Intermediate Hamiltonians for a hollow exponential well

In the continuum in three dimensions, H = −∇² + V(r) (ħ = 1, mass ½), with V(r) = −100r e^(−r). Bound the lowest level E with ℓ = 0 and with ℓ = 1, by splitting off a solvable Coulomb Hamiltonian H₀ and projecting the rest on N functions. Errors, in brackets, are relative to the binding energy.

Bounds are rounded outwards (lower ones down, upper ones up), and the Sturmians' κ and Z in the safe direction. Errors come from the printed numbers.

Write H = H₀ + W with W > 0. By Cauchy–Schwarz, W ≥ Σ|i⟩(B⁻¹)ᵢⱼ⟨j| for any N functions, where Bᵢⱼ = ⟨i|1/W|j⟩. Bazley takes H₀'s lowest eigenstates, so the levels are bounded below by those of an N×N matrix, but capped at the first level of H₀ that is left out. Ritz's upper bound uses ⟨i|W|j⟩ in place of B⁻¹. Integrals and eigenvalues are enclosed in interval arithmetic, and errors are measured from the middle of a validated node count's interval. The tables give that matrix's lowest eigenvalue, the cap, and the resulting bounds.

For ℓ = 0, −32.58903 < E < −32.58902, and the next level is between −24.850 and −24.849. The base potential −58/r leaves W = 58/r − 100r e^(−r). H₀'s levels begin −841, −841/4 and −841/9, and its first two reduced radial functions are r e^(−29r) and (1 − 29r/2)r e^(−29r/2). In the first, ⟨1/W⟩ ≈ 0.000900200, whose inverse 1110.86 replaces ⟨W⟩ ≈ 1677.17. For N = 2, with normalized functions, B ≈ [[0.000900200, −0.000348103], [−0.000348103, 0.00390669]] and B⁻¹ ≈ [[1150.51, 102.515], [102.515, 265.106]].
N | matrix's lowest | cap | lower | Ritz | lower, next level
1 | 269.9 | −841/4 | −211 (547%) | 837 (2670%) | −211 (749%)
2 | 18.72 | −841/9 | −93.5 (187%) | 37.2 (214%) | −93.5 (276%)
3 | −19.79 | −841/16 | −52.6 (61%) | −13.3 (59%) | −52.6 (112%)
4 | −32.252 | −33.64 | −33.7 (3.4%) | −28.8 (12%) | −33.7 (36%)
6 | −32.6210 | −841/49 | −32.621 (0.098%) | −32.573 (0.049%) | −25.19 (1.4%)
The cap sets the lower bound on E at N = 1, 2, 3 and 4.

The deeper base −77/r, tuned for N = 6, has the levels −5929/4, −5929/16 and −5929/36. In its lowest state, ⟨1/W⟩ ≈ 0.000508056, whose inverse 1968.29 replaces ⟨W⟩ = 9132847801/3084588 ≈ 2960.80. For N = 2, with normalized functions, B ≈ [[0.0005080559, −0.0001923905], [−0.0001923905, 0.002106437]] and B⁻¹ ≈ [[2038.80, 186.213], [186.213, 491.743]].
N | matrix's lowest | cap | lower | Ritz | lower, next level
1 | 486.0 | −5929/16 | −371 (1040%) | 1479 (4640%) | −371 (1390%)
2 | 52.40 | −5929/36 | −165 (406%) | 81 (349%) | −165 (564%)
3 | −6.28 | −5929/64 | −92.7 (184%) | 0.9 (103%) | −92.7 (273%)
4 | −25.34 | −59.29 | −59.3 (82%) | −21.9 (33%) | −59.3 (139%)
6 | −32.59139 | −30.25 | −32.5914 (0.0073%) | −32.5848 (0.013%) | −30.3 (22%)
The cap sets the lower bound on E at N = 1, 2, 3 and 4.

Bound Coulomb states are not complete, but the Sturmians Sₙ, which are r e^(−κr) times Laguerre polynomials orthonormal in the weight 1/r, are. With a base −Z/r, they make H₀ + κ² diagonal, with entries 2κ(n + 1) − Z for n = 0, 1, …. Projecting W on Sₙ/r then proves E ≥ −κ² if that diagonal plus B⁻¹ is positive, and no omitted entry is negative. Any Z ≥ 55 keeps W positive, and Z is taken about as large as the omitted entries allow. The Ritz column uses its own κ, at which −κ² is its result. For N = 1, κ = 14.5 and Z = 58 give the entries −29 and 0, and B⁻¹ ≈ 57.3632 lifts the first to 28. For N = 2, κ = 9.67 and Z = 58 give the entries −38.66, −19.32 and 0.02. Then B ≈ [[0.01765875, −0.0005682011], [−0.0005682011, 0.01883904]], and the sum [[18.0242, 1.70964], [1.70964, 33.8128]] has determinant 610.
N | κ | Z | lower | Sturmian Ritz | time
1 | 14.5 | 58 | −211 (547%) | −12.4 (62%) | 40 ms
2 | 9.67 | 58 | −93.6 (187%) | −22.0 (32%) | 0.1 s
3 | 7.25 | 58 | −52.6 (61%) | −27.9 (14%) | 0.2 s
4 | 5.8 | 58 | −33.7 (3.4%) | −31.1 (4.6%) | 0.3 s
6 | 5.70882 | 79 | −32.5907 (0.0051%) | −32.5844 (0.014%) | 0.5 s
From below, six Sturmians beat the best result with six bound states.

For ℓ = 1, −30.597171 < E < −30.597170, and the next level is between −22.7279 and −22.7278. With the base −58/r, H₀'s levels begin −841/4, −841/9 and −841/16, and its first two reduced radial functions are r²e^(−29r/2) and (1 − 29r/6)r²e^(−29r/3). In the first, ⟨1/W⟩ ≈ 0.003190385, whose inverse 313.442 replaces ⟨W⟩ = 592577851/1458000 ≈ 406.432. For N = 2, with normalized functions, B ≈ [[0.003190385, −0.001375564], [−0.001375564, 0.01035546]] and B⁻¹ ≈ [[332.484, 44.1654], [44.1654, 102.434]].
N | matrix's lowest | cap | lower | Ritz | lower, next level
1 | 103.2 | −841/9 | −93.5 (206%) | 197 (744%) | −93.5 (311%)
2 | −6.20 | −841/16 | −52.6 (72%) | 6.6 (122%) | −52.6 (131%)
3 | −28.94 | −33.64 | −33.7 (10%) | −23.4 (24%) | −33.7 (48%)
4 | −30.828 | −841/36 | −30.83 (0.76%) | −30.39 (0.68%) | −23.37 (2.8%)
6 | −30.6508 | −841/64 | −30.651 (0.18%) | −30.575 (0.072%) | −22.780 (0.23%)
The cap sets the lower bound on E at N = 1, 2 and 3.

The deeper base −70/r, tuned for N = 6, has the levels −306.25, −1225/9 and −76.5625. In its lowest state, ⟨1/W⟩ ≈ 0.002125871, whose inverse 470.395 replaces ⟨W⟩ ≈ 600.436. For N = 2, with normalized functions, B ≈ [[0.00212587, −0.000844964], [−0.000844964, 0.00615856]] and B⁻¹ ≈ [[497.527, 68.2615], [68.2615, 171.741]].
N | matrix's lowest | cap | lower | Ritz | lower, next level
1 | 164.1 | −1225/9 | −137 (348%) | 295 (1060%) | −137 (503%)
2 | 9.93 | −76.5625 | −76.6 (150%) | 24.6 (180%) | −76.6 (237%)
3 | −22.17 | −49 | −49.0 (60%) | −16.6 (46%) | −49.0 (116%)
4 | −30.263 | −1225/36 | −34.1 (11%) | −28.7 (6.2%) | −34.1 (50%)
6 | −30.597537 | −1225/64 | −30.59754 (0.0012%) | −30.59691 (0.00085%) | −22.805 (0.34%)
The cap sets the lower bound on E at N = 1, 2, 3 and 4.

With Sturmians, the entries are 2κ(n + 2) − Z. For N = 1, κ = 9.67 and Z = 58 give the entries −19.32 and 0.02, and B⁻¹ ≈ 53.7985 lifts the first to 34. For N = 2, κ = 7.25 and Z = 58 give the entries −29, −14.5 and 0. Then B ≈ [[0.01961837, −0.002388626], [−0.002388626, 0.02341067]], and the sum [[22.6138, 5.26624], [5.26624, 28.7529]] has determinant 620.
N | κ | Z | lower | Sturmian Ritz | time
1 | 9.67 | 58 | −93.6 (206%) | −15.4 (50%) | 50 ms
2 | 7.25 | 58 | −52.6 (72%) | −23.9 (22%) | 0.1 s
3 | 5.8 | 58 | −33.7 (10%) | −28.4 (7.2%) | 0.2 s
4 | 5.53244 | 66.3 | −30.608 (0.035%) | −30.26 (1.1%) | 0.3 s
6 | 5.531492 | 88 | −30.59741 (0.00078%) | −30.5884 (0.029%) | 0.5 s
From below, six Sturmians beat the best result with six bound states.